Ground state of 18 particles with the Coulomb repulsion 1/r on a sphere under gravity

18 identical classical particles lie on the sphere ρ² + z² = 1, each with the energy U = 2(1 + z) (ρ is the distance from the z axis). Each of the 153 pairs adds v = 1/r, with r the straight-line distance. Enclose the lowest energy E₀ over all configurations.

Bounds are rounded outwards (lower ones down, upper ones up). Gaps come from the printed bounds.

The tangent in r² at r = 1.46 gives v ≥ 1.0273 − 0.16067r² (rounded outwards). All points lie in a ball of squared radius 1, so Σ_pairs r² ≤ 324, while U ≥ 0, and E₀ ≥ 105.1.

The best of 600 numerical descents (point group Cs), with its particles grouped by place on the meridian, and with distances and energies from the unrounded positions:
particles | ρ | z | azimuths φ (°) | nearest r | ΣU | Σv within
4 | 0.66 to 0.82 | 0.57 to 0.75 | 45 140 225 310 | 0.85 to 0.92 | 13.433 | 5.233
6 | 0.998 | −0.09 to 0.05 | 0 90 140 189 261 310 | 0.79 | 11.711 | 11.345
1 | 0.961 | −0.277 | 45 | 0.717 | 1.446 | 0
5 | 0.7 to 0.83 | −0.71 to −0.56 | 105 166 225 283 345 | 0.69 to 0.77 | 3.374 | 9.726
1 | 0.528 | −0.849 | 45 | 0.686 | 0.301 | 0
1 | 0.144 | −0.99 | 225 | 0.686 | 0.021 | 0
Pairs between rows add 96.660. The total, verified and rounded up, gives E₀ ≤ 153.25.

Let K(x, x′) = Σ_m K_m(s, s′) cos m(φ − φ′), s being the place on the meridian. If each K_m is a positive semidefinite form in a few functions of s, then Σ_ij K, with i = j included, is a sum of squares. Subtracting it and sharing the one-body terms among the pairs gives E₀ ≥ 153 min [v − 2K(x, x′) + W(x) + W(x′)] with W = [U − K(x, x)]/17. With functions adapted to the trial configuration above, a semidefinite program picks K at sampled positions, and the minimum is then bounded rigorously on small cells that cover all positions. Its dual, the relaxed optimum, is a pair distribution that no configuration need have. The table gives its (uncertified) particle count and mean z in zones cut midway between the rows above. Gaps are relative to 18a|v′(a)| = 22.8, with a = 0.788 the median nearest distance.
functions for m = 0, 1, … | relaxed optimum | lower bound | gap | seconds
4 3 1 | 4.51 at 0.56, 1.52 at 0.09, 1.24 at −0.33, 9.38 at −0.56, 0.53 at −0.87, 0.82 at −0.97 | 144.76 | 37% | 6.1
6 3 3 1 1 | 4.35 at 0.58, 3.19 at 0.05, 2.32 at −0.36, 4.51 at −0.52, 2.9 at −0.85, 0.73 at −0.99 | 149.84 | 15% | 6.6
8 5 4 4 3 1 1 | 4.53 at 0.58, 3.52 at 0.06, 2.42 at −0.31, 4.23 at −0.55, 2.71 at −0.85, 0.59 at −0.98 | 152.69 | 2.5% | 6.9
11 8 7 6 5 4 4 2 1 | 3.81 at 0.66, 4.92 at 0.07, 2.12 at −0.29, 4.3 at −0.59, 2.1 at −0.85, 0.75 at −0.98 | 153.10 | 0.66% | 6.2
13 12 10 9 8 7 7 6 5 4 2 1 1 | 4.31 at 0.62, 4.48 at 0.04, 2.42 at −0.32, 4.16 at −0.62, 1.81 at −0.86, 0.82 at −0.97 | 153.12 | 0.57% | 14

A harmonic costs nothing on a thin ring where its own sum vanishes. On the trial's largest row, the unrounded angles give Σ_ij cos m(φ − φ′) = 0.13, 1.83, 0.1, 2.96, 0.04, 11.56, 9.49, 17.87, 2.3, 0.4, 2.15, 0.06 for m = 1 to 12. Of the best kernel's gap of 0.13 (with shares from unrounded values), 27% is the trial's Σ_ij K, led by m = 2 (7%), m = 1 (5%) and m = 3 (4%). Passing from sampled positions to whole cells loses 19%, and the rest is pairs above the minimum.

The number n of particles with z > cos(9π/16) ≈ −0.195 is 10 in the trial and 8.86 in the best kernel's relaxed optimum. Adding up the table's zones by their means would give 8.79, but the cut runs through a zone. Once n is fixed, pairs with two, one or no particles there can have separate minima. For n = 10 a new kernel gives 45 × 1.00091 + 80 × 1.00082 + 28 × 1.00075 ≥ 153.12. One more kernel is made for n = 0 to 9 together and one for n = 11 to 18 together (40 s in all), and each n takes the best bound from any kernel, the earlier ones included:
n | E, at least
0 to 11 | 153.12
12 | 153.14
13 | 153.15
14 | 153.16
15 | 153.17
16 | 153.19
17 | 153.20
18 | 153.21
No value of n is ruled out. In all, 153.12 ≤ E₀ ≤ 153.25, a gap of 0.57% against the tangent's 211%.